The first gap of a non-separable three-dimensional optical lattice, without searching the zone

An atom in the infinite continuum has H = −(∂x² + 1.5∂y² + ∂z²) + V, of period 2π in each coordinate, with

V = −1.5 C₁ − 2.5 C₂ − 2 C₃ − 0.8 C₄ − 0.3 C₅ − 0.5 C₆ + 0.2 C₇
C₁ = cos x
C₂ = cos y
C₃ = cos z
C₄ = cos 2x
C₅ = cos 2y
C₆ = cos y cos z
C₇ = cos 2x cos z

All quantities are dimensionless, and Eₙ(k) is the nth Bloch level. Bound Δ = min E₂(k) − max E₁(k).

Bounds are rounded outwards (lower ones down, upper ones up). Percentages and bounds on Δ come from the printed numbers.

First compare with separable potentials. For factors in [−1, 1], a product falls short of 1 by at most the sum of their shortfalls, and is at most the mean of their squares. Both bounds are exact at the origin:

−1 + cos y + cos z ≤ C₆ ≤ 1/2 + (1/4) cos 2y + (1/4) cos 2z
−1 + cos 2x + cos z ≤ C₇ ≤ 1/2 + (1/4) cos 4x + (1/4) cos 2z
V ≥ V₋ = −0.45 − 1.5 cos x − 0.6 cos 2x − 2.5 cos y − 0.425 cos 2y − 1.8 cos z − 0.125 cos 2z
V ≤ V₊ = 0.6 − 1.5 cos x − 0.8 cos 2x + 0.05 cos 4x − 3 cos y − 0.3 cos 2y − 2.5 cos z + 0.05 cos 2z

Their bands are sums of one-dimensional bands, whose edges are periodic or antiperiodic levels. Leaving out the constants:

axis | V₋: band 1 starts above | V₋: band 2 starts above | V₊: band 1 ends below
x | −0.904 | 0.800 | −0.974
y | −1.373 | 1.074 | −1.700
z | −0.962 | 0.653 | −1.429

So E₁ ≤ 0.6 − 0.974 − 1.7 − 1.429 = −3.503 and, exciting along z, E₂ ≥ −0.45 − 0.904 − 1.373 + 0.653 = −2.074. That proves Δ ≥ 1.429.

Next put walls at x, y, z = ±π. Every Bloch state is allowed by free (Neumann) walls, and every state within hard (Dirichlet) walls obeys any Bloch condition. So at all k, E₂ is at least the second free level N₂, and E₁ at most the first hard level D₁. The box's states separate by parity. Term by term V ≥ −(1.5×1 + 2.5×1 + 2×1 + 0.8×1 + 0.3×1 + 0.5×1 + 0.2×1) = −7.8, and subdividing the cell proves V ≥ v = −7.41.

The factor cosⁿ(x/2) vanishes on the walls, and has ⟨−∂x²⟩ = n²/(8n − 4) and ⟨cos hx⟩ = n!²/[(n − h)!(n + h)!]. The product with n = 4, 3 and 3 has kinetic energy 4/7 + 27/40 + 9/20, and ⟨C₁⟩ = 4/5, ⟨C₂⟩ = 3/4, ⟨C₃⟩ = 3/4, ⟨C₄⟩ = 2/5, ⟨C₅⟩ = 3/10, ⟨C₆⟩ = 9/16 and ⟨C₇⟩ = 3/10. So D₁ ≤ −3.509, which with the bound from V₋ gives Δ ≥ 1.435.

N₂ is the least of the second all-even free level and the other parities' lowest ones.

In large bases of sines and cosines, Ritz's method and a Schur complement, with V ≥ −7.41 on the omitted functions, give:

walls | first function | its energy | lowest level | second level
free | 1 | 0 | [−3.607, −3.606] | [−1.289, −1.288]
free | sin(z/2) | 1.25 | [−1.796, −1.795] | –
free | sin(y/2) | 1.625 | [−0.998, −0.997] | –
free | sin(x/2) | 1 | [−1.87429, −1.87428] | –
free | sin(y/2) sin(z/2) | 2.75 | [0.634, 0.635] | –
free | sin(x/2) sin(z/2) | 2.25 | [−0.003, −0.002] | –
free | sin(x/2) sin(y/2) | 2.625 | [0.736, 0.737] | –
free | sin(x/2) sin(y/2) sin(z/2) | 3.75 | [2.436, 2.437] | –
hard | cos(x/2) cos(y/2) cos(z/2) | −2.25 | [−3.58863, −3.58862] | –

So N₂ ≥ −1.87429, from the sin(x/2) level, D₁ ≤ −3.58862, and Δ ≥ 1.71433. Conversely, E₂ ≤ −1.87428 at k = (1/2, 0, 0) and E₁ ≥ −3.58863 at (1/2, 1/2, 1/2), so Δ ≤ 1.71435. Reflected in the walls, a box's states are Bloch states, and here the walls lose nothing within the precision. Smaller bases, with at least one function for each level, fall short of that upper bound on Δ as follows.

kinetic energy up to | free functions | N₂ ≥ | D₁ ≤ | Δ ≥ | relative shortfall | time
1 | 10 | −6.64 | −2.24 | −4.40 | 357% | 42 ms
2.5 | 28 | −5.59 | −2.24 | −3.35 | 295% | 0.2 s
5 | 65 | −3.11 | −3.35 | 0.24 | 86% | 37 ms
10 | 158 | −1.896 | −3.574 | 1.678 | 2.1% | 43 ms
20 | 400 | −1.87437 | −3.58831 | 1.71394 | 0.024% | 71 ms
40 | 1050 | −1.87429 | −3.58862 | 1.71433 | 0.0012% | 0.2 s

Moving one pair of walls to 0 and 2π gives N₂ ≥ −3.6 and D₁ ≤ −1.863 for x; N₂ ≥ −3.599 and D₁ ≤ −0.985 for y; N₂ ≥ −3.604 and D₁ ≤ −1.779 for z. Each of these fails to separate the bands.